7 repelling beads joined by 8 springs

Classical beads a to g move in three dimensions. Each of the springs ab, bc, be, cd, cf, de, dg, ef has the energy r²/2, and each of the 21 pairs of beads adds 1/r, r being their distance. Springs can cross. Enclose the lowest energy E₀.

Bounds are rounded outwards (lower ones down, upper ones up), the best c down, and energies in other dimensions up. Gaps come from the printed bounds.

For any w > 0, 1/r ≥ m(w) − wr²/2 with m = (3/2)w^(1/3), and equality at w = 1/r³. Giving each pair a weight w leaves Σ m(w) plus a quadratic form in the positions, with the matrix Ω = L − L(w), where L is the springs' graph Laplacian and L(w) that of the weights. So Ω ⪰ 0 proves E₀ ≥ Σ m(w).

Equal weights. The degrees are 1, 3, 3, 3, 3, 2, 1, and det(λ − L) = λ(λ − 1)(λ − 3)(λ² − 4λ + 2)(λ² − 8λ + 14). Its lowest nonzero root, 0.5858, must cover the eigenvalue 7w of L(w), so w = 0.08368 (rounded down) and E₀ ≥ 13.77.

Paths. There are 8, 8, 4, 1 pairs at graph distances D = 1, 2, 3, 4. Try w = c/D³. By Cauchy–Schwarz a pair's r² is at most D times the sum of r² along a shortest path, so it loads each spring there by c/D², shared equally among such paths. The loads, divided by c, are
ab dg: 1 + 2/4 + 2/9 + 1/16 = 1.7847
bc be cd de: 1 + (7/3)/4 + (3/2)/9 + (1/2)/16 = 1.7813
cf ef: 1 + (4/3)/4 + 1/9 = 1.4444
Loads up to 1 keep Ω ⪰ 0, so c ≈ 0.5603. The unrounded c gives m ≈ 1.2366, 0.6183, 0.4122, 0.3092 and E₀ ≥ 16.79. Testing Ω directly allows c = 0.5997, for 17.18.

Free weights. E is convex in the Gram matrix of the beads, so its minimum in 6 dimensions is easy to find, and its unrounded distances give the best w, here rounded down.
pairs | D | r | w | m
ab dg | 1 | 1.236 | 0.529 | 1.213137
bc be cd de | 1 | 1.270 | 0.488 | 1.180949
cf ef | 1 | 1.150 | 0.657 | 1.304006
ac ae cg eg | 2 | 2.434 | 0.0693 | 0.616125
bd | 2 | 2.058 | 0.114 | 0.727321
bf df | 2 | 1.773 | 0.179 | 0.845361
ce | 2 | 1.177 | 0.613 | 1.274221
ad bg | 3 | 3.236 | 0.0294 | 0.462957
af fg | 3 | 2.895 | 0.0412 | 0.518072
ag | 4 | 4.346 | 0.0121 | 0.344366
Ω has the diagonal 0.25, 1.173, 0.615, 1.173, 0.615, 0.246, 0.25, and exact elimination finds only the positive pivots 0.250, 0.284, 0.08, 0.05, 0.003, 0.0008. So E₀ ≥ 18.2212. Weights of 14 digits (<0.01 s) give 18.229399, and with the best of 150 descents in 3D,
18.229399 ≤ E₀ ≤ 18.229400.

Relative to the upper bound, the gap is 24% with equal weights, 7.9% with paths, 5.8% with the best c and under 0.0001% with free weights. The relaxed optimum spans 3 dimensions (numerically), with Σx² = 11.6, 2.65, 0.692 along its principal axes. The best energies found in 1D (20.6233) and in 2D (18.7206) obey the same bound.